Weighted cluster bounds for the attractive Hubbard model on the chain at n = 2/3

Spin-½ electrons move on an infinite one-dimensional lattice. The bonds are j–(j+1). Each site has two bonds.

  H = −Σ_bonds t T_ij + Σ_sites U d_i,

with T_ij = Σ_σ (c†_iσ c_jσ + h.c.), n_i = n_i↑ + n_i↓ and d_i = n_i↑ n_i↓. Here t = 1 and U = −4. There are n = 2/3 electrons per site, and e is the ground-state energy per site. How well do clusters of 2 to 8 sites, and stars, bound e from below?

Bounds are rounded outwards (lower ones down, upper ones up), and levels are rounded down unless marked “about”; a tiny safety margin can shift even round values. Unless stated otherwise, gaps and percentages come from the printed numbers.

Single bonds. Sharing each site's terms equally among its bonds writes H as a sum of two-site operators h.
  1 per cell: h = −T_12 − 2(d_1 + d_2). Its covalent and even ionic singlets form [[0, −2], [−2, −2]]. With N = 0 to 4 electrons the lowest levels are 0, −1, −1 − √5 ≥ −3.2361, −3 and −4.
A bond holds N = 4/3 on average, and the cheapest mixture has N = 0 and 2, with weights 1/3 and 2/3, so e ≥ 1/3 × (0) + 2/3 × (−3.2361) = −2.1574.

Stars. Give each site its own terms, with μ = −2.2, and half of each of its bonds. Its neighbours then enter through a single orbital 2, with hopping ½√(Σt²).
  Σt² = 2 × 1², so h = −√0.5 T_12 − 4 d_1 + 2.2 n_1, with lowest levels 0, 1.1 − 0.3√19 ≥ −0.2077, −0.5730, 1.3 − 0.1√131 ≥ 0.1554 and 0.4 for N = 0 to 4.
So e ≥ −0.5730 − 2.2 × 2/3 ≥ −2.0397.

Upper bounds come from trial states. Uncorrelated sites, filled at random so as to minimize just the on-site terms, have energy −4/3. A BCS state (on-site pair amplitudes up to 0.37) gives e ≤ −1.7431. Matrix-product states of bond dimension 16 and 40 give e ≤ −1.8176 and −1.8189. A gap is the distance from a lower bound to −1.8189, relative to the energy −4/3 + 1.8189 ≈ 0.4856 gained over the uncorrelated sites.

Anderson's clusters. Averaging a ground state over the lattice's symmetries keeps its energy and gives equivalent terms equal means. So if a cluster operator h has the same total coefficient, for each type of term, as one cell of H − μ Σ n_i, then e − (2/3)μ = ⟨h⟩, which is at least the lowest level λ of h over all sectors of particle number and Sᶻ. Each bound has its own best μ, and a cluster's means refer to a mixture of the lowest states of h with the right density. The table gives the lower bound on e when each total is shared equally, and when the shares are optimized.
row | sites | bonds | largest sector | equal weights | optimized | gap | seconds
(a) | 0 1 2 | 2 | 9 | −2.1265 | −2.0001 | 37% | <0.1
(b) | 0 1 2 3 | 3 | 36 | −1.9721 | −1.8826 | 13% | <0.1
(c) | 0 1 2 3 4 | 4 | 100 | −1.9443 | −1.8578 | 8.0% | 0.2
(d) | 0 1 2 3 4 5 | 5 | 400 | −1.9409 | −1.8482 | 6.0% | 0.5
(e) | 0 1 2 3 4 5 6 | 6 | 1225 | −1.9067 | −1.8348 | 3.3% | 1
(f) | 0 1 2 3 4 5 6 7 | 7 | 4900 | −1.8965 | −1.8306 | 2.4% | 9
Optimized, (b) with 4 sites beats every equal-weight row.

Number the sites as listed, from 1. Row (a) has bonds 12 23. Its optimized weights, at μ = −2.38, round to
  h = −(T_12 + T_23)/2 − (d_1 + d_3)/2 − 3 d_2 + 0.59(n_1 + n_3)/2 + 1.79 n_2.
With 0, 1, 2, … electrons the lowest levels are about 0.00, 0.01, −0.413, −0.25, −0.386, 0.60, 0.76. The proved minimum gives e ≥ −0.4134 − 2.38 × 2/3 ≥ −2.0001.

Row (c) has bonds 12 23 34 45. Its optimized weights, at μ = −2.594, round to
  h = −0.298(T_12 + T_45)/2 − 0.702(T_23 + T_34)/2 − 0.086(d_1 + d_5)/2 − 2.238(d_2 + d_4)/2 − 1.676 d_3 + 0.135(n_1 + n_5)/2 + 1.412(n_2 + n_4)/2 + 1.047 n_3.
The levels are about 0.00, 0.02, −0.129, −0.104, −0.128, −0.05, −0.01, 0.27, 0.36, 1.06, 1.19. The proved minimum gives e ≥ −0.1286 − 2.594 × 2/3 ≥ −1.8580. A separate certificate, not shown, has less rounded coefficients, and its own minimum over all particle numbers gives −1.8578.

Row (d) has bonds 12 23 34 45 56. Its optimized weights, at μ = −2.5, round to
  h = −0.17(T_12 + T_56)/2 − 0.5(T_23 + T_45)/2 − 0.33 T_34 − 0.04(d_1 + d_6)/2 − 1.33(d_2 + d_5)/2 − 2.63(d_3 + d_4)/2 + 0.05(n_1 + n_6)/2 + 0.83(n_2 + n_5)/2 + 1.62(n_3 + n_4)/2.
The levels are about 0.00, −0.0003, −0.149, −0.146, −0.182, −0.164, −0.166, −0.08, −0.05, 0.24, 0.29, 0.92, 1.00. The proved minimum gives e ≥ −0.1818 − 2.5 × 2/3 ≥ −1.8485. A separate certificate with less rounded coefficients gives −1.8482.

Row (e) has bonds 12 23 34 45 56 67. In its certificate, at μ = −2.51, h is the sum over rows of the coefficient times the average of the operators.
operators | equal share | mean at equal shares (uncertified) | optimized coefficient, rounded
T_ij, total −1:
  T_12, T_67 | 1/3 | 0.89 | −0.13
  T_23, T_56 | 1/3 | 1.10 | −0.35
  T_34, T_45 | 1/3 | 0.83 | −0.52
d_i, total −4:
  d_1, d_7 | 2/7 | 0.12 | 0.02
  d_2, d_6 | 2/7 | 0.37 | −0.97
  d_3, d_5 | 2/7 | 0.24 | −1.9
  d_4 | 1/7 | 0.24 | −1.15
n_i, total 2.51:
  n_1, n_7 | 2/7 | 0.34 | 0.02
  n_2, n_6 | 2/7 | 0.95 | 0.61
  n_3, n_5 | 2/7 | 0.70 | 1.17
  n_4 | 1/7 | 0.67 | 0.71
The levels are about 0.00, −0.01, −0.126, −0.133, −0.162, −0.161, −0.161, −0.123, −0.10, 0.03, 0.07, 0.36, 0.42, 0.95, 1.02. The proved minimum gives e ≥ −0.1621 − 2.51 × 2/3 ≥ −1.8355. A separate certificate with less rounded coefficients gives −1.8348. Equal weights let ⟨n_2⟩ exceed ⟨n_1⟩ by 0.61, and the optimum brings both to about 0.67.

Reweighting (e) gains 0.0719, or 82% of its gap at equal weights. By the unrounded bounds of separate runs, reweighting only n_i gives 27% of that gain, only d_i gives 20% and only T_ij gives 5%. Reweighting all but n_i gives 21%, all but d_i gives 30% and all but T_ij gives 60%.

The gap 0.0159 of (e) splits among the terms of H by the difference of their uncertified means:
term | coefficient per site | mean in the bound | in the best trial state | part of the gap
T_ij | −1 | 0.86704 | 0.82850 | 0.03854
d_i | −4 | 0.24193 | 0.24762 | −0.02276
These approximate parts add up to 0.01578.

Result: −1.8306 ≤ e ≤ −1.8189, a gap of 2.4%. The lower bound comes from row (f), by a separate certificate that is not shown. The best mean-field energy found, −1.7431, is too high by 0.0758 to 0.0875.